Exactly solvable pieces for the spin-1/2 Heisenberg model on the kisrhombille lattice, J = (1/2, 2/3, 1)

Spins 1/2 sit on the infinite kisrhombille lattice (the dual of the tiling 4.6.12). Its 2D cell has six sites (A, B1, B2, C1 to C3), and B1(−1,0) is B1 shifted by (−1,0) cells. Each cell's 18 bonds form three symmetry classes:
class 1, J₁ = 1/2: A–B1, A–B1(−1,0), A–B1(−1,1), A–B2, A–B2(0,1), A–B2(−1,1) (making a connected net)
class 2, J₂ = 2/3: B1–C1, B1–C2, B1–C3(1,0), B2–C1, B2–C2(0,−1), B2–C3 (making a connected net)
class 3, J₃ = 1: A–C1, A–C1(−1,1), A–C2, A–C2(−1,0), A–C3, A–C3(0,1) (making a connected net)
H = Σ J Sᵢ·Sⱼ counts each bond once, with ħ = 1. Bound the ground-state energy per site, e.

Decimal bounds are rounded outwards (lower ones down, upper ones up). Gaps and percentages come from the printed numbers.

Let cₖ be the mean of ⟨S·S⟩ over class k. The classes have 1, 1 and 1 bonds per site, so e = (1/2)c₁ + (2/3)c₂ + c₃. An operator inequality on a small piece, averaged over its symmetry copies, constrains c₁, c₂ and c₃ in any state. Minimizing e under such constraints gives a lower bound. A piece's sites are numbered as listed, and a sum of spins shares its letter with its quantum number.

Single bonds allow −3/4 ≤ c₁, c₂, c₃ ≤ 1/4, so e ≥ −13/8, with the optimum c = (−3/4, −3/4, −3/4).

Stars.
(a) On the four-arm star {B1, A, C1, C2, C3(1,0)}, K = S₂+S₃+S₄+S₅ and T = S₁+K give S₁·K = (1/2)T(T+1) − (1/2)K(K+1) − 3/8, with minimum −3/2 at (K, T) = (2, 3/2) (next −1 at (1, 1/2), then 0 at (0, 1/2)). Its bonds 1–2 (class 1) and 1–3, 1–4, 1–5 (class 2) give c₁ + 3c₂ ≥ −3/2, which the last optimum's −3 violates.
(b) On the six-arm star {A, C1, C2, C3, C2(−1,0), C3(0,1), C1(−1,1)}, K = S₂+…+S₇ and T = S₁+K give S₁·K = (1/2)T(T+1) − (1/2)K(K+1) − 3/8, with minimum −2 at (K, T) = (3, 5/2) (next −3/2 at (2, 3/2), then −1 at (1, 1/2)). Its six bonds of class 3 give 6c₃ ≥ −2, which the last optimum's −9/2 violates.
(c) The six-arm star {B1, A, C1, C2, A(1,0), C3(1,0), A(1,−1)} has the levels of (b). Its bonds 1–2, 1–5, 1–7 (class 1) and 1–3, 1–4, 1–6 (class 2) give 3c₁ + 3c₂ ≥ −2, which the last optimum's −9/2 violates.
By (a), (b) and (c), e = (1/12)(c₁ + 3c₂) + (1/6)(6c₃) + (5/36)(3c₁ + 3c₂) ≥ −1/8 − 1/3 − 5/18 = −53/72, now at c = (−1/4, −5/12, −1/3).

Simplices.
(d) On the triangle {A, B2, C1}, T = S₁+S₂+S₃ gives S₁·S₂ + S₁·S₃ + S₂·S₃ = (1/2)T(T+1) − 9/8, with minimum −3/4 at T = 1/2 (next 3/4 at 3/2). Its bonds 1–2 (class 1), 2–3 (class 2) and 1–3 (class 3) give c₁ + c₂ + c₃ ≥ −3/4, which the last optimum's −1 violates.
The new optimum also rests on a piece of an earlier kind.
(e) On the three-arm star {B1, C1, C2, C3(1,0)}, K = S₂+S₃+S₄ and T = S₁+K give S₁·K = (1/2)T(T+1) − (1/2)K(K+1) − 3/8, with minimum −5/4 at (K, T) = (3/2, 1) (next −3/4 at (1/2, 0), then 1/4 at (1/2, 1)). Its three bonds of class 2 give 3c₂ ≥ −5/4, which the last optimum's −5/4 just meets.
By (e), (b) and (d), e = (1/18)(3c₂) + (1/12)(6c₃) + (1/2)(c₁ + c₂ + c₃) ≥ −5/72 − 1/6 − 3/8 = −11/18, now at c = (0, −5/12, −1/3).

Complete multipartite pieces gain nothing, as c = (0, −5/12, −1/3) still satisfies all 7 inequalities kept for these pieces, which aren't listed here.

Pieces with weighted inner bonds.
(f) On the bow tie {C1, A, B2, B1, A(1,−1)}, K = S₂+S₃, L = S₄+S₅, M = K+L and T = S₁+M give 2S₁·M + S₄·S₅ + S₂·S₃ = T(T+1) − M(M+1) + (1/2)L(L+1) + (1/2)K(K+1) − 9/4, with minimum −5/2 at (K, L, M, T) = (0, 1, 1, 1/2) and (1, 1, 2, 3/2) (next −3/2 at (0, 0, 0, 1/2) and (1, 1, 1, 1/2)), up to swapping like groups of sites. Its bonds 2–3, 4–5 (class 1), 1–3, 1–4 (class 2) and 1–2, 1–5 (class 3), counted with their weights, give 2c₁ + 4c₂ + 4c₃ ≥ −5/2, which the last optimum's −3 violates.
(g) On the three-triangle windmill {B1, A, C2, C1, A(1,−1), A(1,0), C3(1,0)}, K = S₂+S₃, L = S₄+S₅, M = S₆+S₇, N = K+L+M and T = S₁+N give 2S₁·N + S₆·S₇ + S₄·S₅ + S₂·S₃ = T(T+1) − N(N+1) + (1/2)M(M+1) + (1/2)L(L+1) + (1/2)K(K+1) − 3, with minimum −13/4 at (K, L, M, N, T) = (0, 0, 1, 1, 1/2), (0, 1, 1, 2, 3/2) and (1, 1, 1, 3, 5/2) (next −9/4), up to swapping like groups of sites. Its bonds 1–2, 1–5, 1–6 (class 1), 1–3, 1–4, 1–7 (class 2) and 2–3, 4–5, 6–7 (class 3), counted with their weights, give 6c₁ + 6c₂ + 3c₃ ≥ −13/4, which the last optimum's −7/2 violates.
By (b), (f) and (g), e = (1/12)(6c₃) + (1/12)(2c₁ + 4c₂ + 4c₃) + (1/18)(6c₁ + 6c₂ + 3c₃) ≥ −1/6 − 5/24 − 13/72 = −5/9, now at c = (−1/6, −5/24, −1/3).

Trial states give upper bounds.
Point the spins in a plane, with A at 0°, B1 at 75°, B2 at 75°, C1 at 210°, C2 at 210°, C3 at 210° in every cell. Then c₁ = (1/4)cos 75°, c₂ = (1/4)cos 135° and c₃ = (1/4)cos 150°, so e ≤ −0.3020.
Put C1, C2 and C3 down and A, B1 and B2 up in every cell. Then 0 of 6, 6 of 6 and 6 of 6 bonds are antiparallel, so c = (1/4, −1/4, −1/4) and e ≤ −7/24 < −0.2916.
On each antiparallel bond, with i up and j down, now apply exp(−2iθ SˣᵢSʸⱼ), and write s = sin θ, u = cos θ. These gates commute, and a partner of spin S shortens a site's mean spin by u^(2S). Summing 2S over a site's partners gives m = 6 (A), 3 (B1, B2) and 4 (C1, C2, C3). With g = uᵐ⁻¹, a gated bond's ⟨S·S⟩ is multiplied by gᵢgⱼ + s(gᵢ + gⱼ), and any other's by u^(2S) for each partner that its ends don't share:
  c₁ = (1/4)u⁵
  c₂ = −(1/4)u⁵ − (1/4)su² − (1/4)su³
  c₃ = −(1/4)u⁸ − (1/4)su³ − (1/4)su⁵
At s = 0.29, c ≈ (0.20071, −0.33066, −0.29768) and e ≤ −0.4177.

Each row keeps the pieces above it, except in the last column. Gaps run from the exact fractions above to the −0.4177 of the gated state, relative to its magnitude.
pieces added | inequalities kept for these pieces (the strongest for each left side) | e ≥ | gap | e ≥ from these and single bonds
single bonds | 6 | −1.6250 | 289% | −1.6250
stars | 16 | −0.7362 | 76% | −0.7362
simplices | 1 | −0.6112 | 46% | −0.7917
complete multipartite pieces | 7 | −0.6112 | 46% | −0.9167
pieces with weighted inner bonds | 54 | −0.5556 | 33% | −0.5602
The last column also rests on:
  2c₂ + 2c₃ ≥ −2, from equal weights on the square {A, B1, C1, C2} (opposite corners first)
  4c₁ + 2c₂ + 2c₃ ≥ −2, from equal weights on the square pyramid {C1, A, A(1,−1), B1, B2}
  3c₁ + 2c₂ + 9c₃ ≥ −4, from weights 3 (1–2, 1–3, 1–4, 1–5) and 1 (3–4, 3–5) on the 5-site piece {A, C3, B1, C1, C2}
  for simplices, e = (1/6)(−c₁) + (1/3)c₃ + (2/3)(c₁ + c₂ + c₃) ≥ −1/24 − 1/4 − 1/2 = −19/24
  for complete multipartite pieces, e = (1/3)c₃ + (5/24)(2c₂ + 2c₃) + (1/8)(4c₁ + 2c₂ + 2c₃) ≥ −1/4 − 5/12 − 1/4 = −11/12
  for pieces with weighted inner bonds, e = (1/9)(2c₁ + 4c₂ + 4c₃) + (1/18)(3c₁ + 2c₂ + 9c₃) + (1/54)(6c₁ + 6c₂ + 3c₃) ≥ −5/18 − 2/9 − 13/216 = −121/216
Of the inequalities kept in all rows together, 68 aren't printed above, as no bound in the table needs them.

So −0.5556 ≤ e ≤ −0.4177. The gated state leaves slack 0.2139 in (b), 0.3881 in (f) and 1.5773 in (g). Multiplied by 1/12, 1/12 and 1/18, that is 13%, 23% and 64% of the gap of 0.1379. With e ≤ −0.4177, single bonds and the lettered inequalities force c₁ ≥ −0.666; c₂ ≥ −0.417; −0.334 ≤ c₃ ≤ −0.103.

Varying J₁ alone also uses:
  6c₁ ≥ −2, from equal weights on the six-arm star {A, B1, B2, B1(−1,0), B2(0,1), B1(−1,1), B2(−1,1)}
  4c₁ + 2c₂ + 4c₃ ≥ −5/2, from weights 2 (1–2, 1–3, 1–4, 1–5) and 1 (2–3, 4–5) on the bow tie {A, B1, C2, B2, C1}
The bound is then a broken line:
J₁ | optimal c | e ≥
0 to 1/3 | (1/4, −5/12, −1/3) | −11/18 + (1/4)J₁
1/3 to 2/3 | (−1/6, −5/24, −1/3) | −17/36 − (1/6)J₁
2/3 to 10/9 | (−5/24, −1/6, −1/3) | −4/9 − (5/24)J₁
10/9 to 2 | (−1/3, −1/12, −1/4) | −11/36 − (1/3)J₁